The ¹M terms of f⁶ with a reversed quadrupole force: a test of Hund's first rule by pair counting

Six electrons occupy the 14 states of one l = 3 shell, without spin–orbit coupling. They interact with the Slater–Condon parameters F₂ = −10, F₄ = 9 and F₆ = 1 (F₂ = F²/225, F₄ = F⁴/1089, F₆ = F⁶/7361.64, and F⁰ is dropped). Bound E, the lowest of the two ¹M terms, and compare it with the term that Hund's rules pick.

After allowing for any numerical error, bounds are rounded outwards (lower ones down, upper ones up). Gaps and percentages come from the printed numbers.

H = Σ V_λ n_λ, where n_λ counts the pairs of orbital angular momentum λ, and the V_λ for λ = 0, 1, … are
¹S: 60 F₂ + 198 F₄ + 1716 F₆ = 2898
³P: 45 F₂ + 33 F₄ − 1287 F₆ = −1440
¹D: 19 F₂ − 99 F₄ + 715 F₆ = −366
³F: −10 F₂ − 33 F₄ − 286 F₆ = −483
¹G: −30 F₂ + 97 F₄ + 78 F₆ = 1251
³H: −25 F₂ − 51 F₄ − 13 F₆ = −222
¹I: 25 F₂ + 9 F₄ + F₆ = −168
Hund's term ⁷F occurs once and contains the determinant with m = 3, 2, 1, 0, −1, −2 up. That has n₁ = 15/7, n₃ = 5 and n₅ = 55/7, so E(⁷F) = −7245.

Minimizing ⟨H⟩ over mean n_λ ≥ 0, under conditions that every state obeys, bounds E from below. Of the 15 pairs, spin 0 makes Y = n₁ + n₃ + n₅ = S(S + 1)/2 + 3·6·4/8 = 9 triplets. L = 9 fixes X = 2 n₁ + 6 n₂ + 12 n₃ + 20 n₄ + 30 n₅ + 42 n₆ at 90 + 6·4·12 = 378. So E ≥ −9270, at n₁ = 36/7, n₅ = 27/7 and n₆ = 6. The squares of the charge and spin multipoles of rank k ≤ 6 can't be negative: G_k = 6 + 2 Σ R_k n_λ ≥ 0 and G′_k = 18 + 2 (Σ_(λ odd) − 3 Σ_(λ even)) R_k n_λ ≥ 0, with the 6j symbol R_k = 7(−1)^λ{3 3 λ; 3 3 k}. With v particles unpaired (the seniority), the quasi-spin Casimir gives n₀ = (6 − v)(10 − v)/28. Only v = 6 occurs here, so n₀ = 0.

Each step imposes the violated condition that raises the bound most.
1. G′₁ = 18 + (36 n₀ − 11 n₁ + 27 n₂ − 6 n₃ + 6 n₄ + 3 n₅ − 27 n₆)/6 is −16.5 there. Imposing G′₁ ≥ 0 gives E ≥ −7389, at n₁ = 27/8, n₂ = 11/8, n₅ = 45/8 and n₆ = 37/8. In its place, G₆ (which was −1.8) would give −8389 and G₃ (which was −1.0) would give −9009.
2. G₃ = 6 − (6 n₀ + 3 n₁ − n₂ − 3 n₃ − n₄ + 3 n₅ − n₆)/3 is −1 there. Imposing G₃ ≥ 0 gives E ≥ −7128, at n₁ = 171/56, n₂ = 11/8, n₃ = 1/2, n₅ = 305/56 and n₆ = 37/8.
Now all 12 hold. The linear program's multipliers give a certificate, in which no term after the first is negative in this sector. Using Σ n_λ = 15,
H = −7128 + 3906 n₀ + 1540 n₄ + 114 G′₁ + 261 G₃ + 132 (Y − 9) + 34 (X − 378) ≥ −7128.

The best ¹M vector in 10 determinants, with n_λ ≈ 0, 0.56, 0.72, 3.43, 1.84, 5.00, 3.44, gives E ≤ −2119. Its excess of 5009 over −7128 comes from the certificate's terms (multiplier times value in the unrounded state), led by 1540·1.84 for n₄ (56.6%), 261·5.87 for G₃ (30.6%) and 114·5.63 for G′₁ (12.8%). The linear program (2 ms) leaves a gap of 98% of 5126, that vector's distance to ⁷F. For O cubic in the fermion operators, O†O + OO† ≥ 0 has no three-body part. These T1 and T2 conditions (90 ms) raise the bound to −4550 (gap 47%).
So 2695 ≤ E − E(⁷F) ≤ 5126, with the lower bound from the run with T1 and T2, whose own certificate isn't printed. The ¹M terms obey Hund's first rule, as is proved from step 2 on.

Lower and upper bounds on the lowest term of each of these types, measured from ⁷F:
term | how many | linear program | + T1, T2 | at most
¹F | 4 | −2371 | −542 | 1971
¹G | 8 | −2235 | −240 | 888
¹H | 4 | −1923 | 142 | 2197
¹I | 7 | −1515 | 609 | 1781
¹K | 3 | −1039 | 1175 | 3195
¹L | 4 | −495 | 1889 | 2827
¹M | 2 | 117 | 2695 | 5126
¹N | 2 | 797 | 3594 | 4246
¹Q | 1 | 2571 | 5705 | 5707